Diffusion coefficient of Metropolis Kawasaki dynamics of a lattice gas with nearest-neighbour repulsion

Each site of an infinite chain is empty (0) or holds a particle (1). Strings of adjacent sites change at these rates:
0100 ⇌ 0010: 1 both ways
0101 ⇌ 0011: 1/4 forward, 1 back
1100 ⇌ 1010: 1 forward, 1/4 back
1101 ⇌ 1011: 1 both ways
The equilibrium is a Markov chain along the line, in which 1 follows 0 with probability 2/3 and 0 follows 1 with probability 2/3. Particles are conserved, so there is no gap: if nothing else is conserved, hydrodynamics predicts that a wave of small wave number k relaxes at the rate Dk². Bound the Green–Kubo coefficient D.

Bounds are rounded outwards (lower ones down, upper ones up). Percentages come from the printed bounds, and the one after “at least” is rounded down.

The density is 1/2, and the particle number's variance per site is χ = (1/4)(2/3)/(4/3) = 1/8. By the Varadhan–Spohn formula, Dχ is the infimum of ΣPc(d + δG)². The sum is over the forward moves, of probability P, rate c and particle displacement d, and δG is the change in any weighted count G of local patterns. G = 0 gives Dχ ≤ (2/27) + (4/27)(1/4) + (1/27) + (2/27) = 2/9, so D ≤ 16/9.

Upper bounds. Let N count a pattern, with * for any site. Scaling one count optimally removes b²/A, where b = ΣPc·d·δG and A = ΣPc·δG². For G = N(1*11) − N(11*1), the flux Pc splits by (d, δG) as (1, −1): 98/2187, (1, 0): 28/243, (1, 1): 40/729, (1, 2): 16/2187. The distinct gains from a pattern of up to 4 sites that contains no 0, alone or less its mirror image:
G | b | A | D ≤
N(1*11) | 1/81 | 173/2187 | 1.763
N(1*11) − N(11*1) | 2/81 | 94/729 | 1.740

Lower bounds. Take other reversible rates a, of either sign, on the same moves, such that forward minus backward rates in a window equal h(window less its last site) − h(window less its first). Then ΣPa·δG = 0 for every G, and Cauchy–Schwarz gives Dχ ≥ (ΣPad)²/Σ(Pa²/c).
With each rule padded to 4 sites, take a = 5 for 0100→0010, 2 for 0101→0011, 8 for 1100→1010, 5 for 1101→1011. Then h = 5[*1*] + 3[*11] + 3[1*1] + 3[11*] − 6[111], where brackets test a pattern. So Dχ ≥ (4/3)²/(76/9), and D ≥ 32/19.
With each rule padded to 6 sites, take a = 31 for 001000→000100, 27 for 001001→000101, 27 for 101000→100100, 23 for 101001→100101, 10 for 001010→000110, 11 for 001011→000111, 9 for 101010→100110, 10 for 101011→100111, 40 for 011000→010100, 36 for 011001→010101, 44 for 111000→110100, 40 for 111001→110101, 24 for 011010→010110, 28 for 011011→010111, 28 for 111010→110110, 32 for 111011→110111. Then h = 31[**1**] − 4[**1*1] + 9[**11*] + 8[**111] + 4[*1**1] + 17[*1*1*] − 5[*1*11] + 9[*11**] − 22[*111*] − 3[*1111] + 4[1**1*] − 4[1*1**] + 3[1*1*1] − 3[1*111] − 5[11*1*] − 3[11*11] + 8[111**] − 3[111*1] − 3[1111*] + 6[11111]. So Dχ ≥ (182/27)²/(17318/81), and D ≥ 1.700.

Optimizing over all patterns, or all such rates, within a window:
sites | independent choices of a | D ≥ | D ≤ | seconds
2 | – | – | 1.778 | <0.01
3 | – | – | 1.778 | <0.01
4 | 2 | 1.684 | 1.7400 | <0.01
5 | – | – | 1.7381 | 0.01
6 | 4 | 1.700 | 1.7354 | 0.1
7 | – | – | 1.7350 | 0.1
8 | 10 | 1.7289 | 1.7348 | 0.6
10 | 32 | 1.7313 | – | 2

So 1.7313 ≤ D ≤ 1.7348, a width of 0.20% of the upper bound. The uncorrelated estimate G = 0 is too high by at least 2.4%.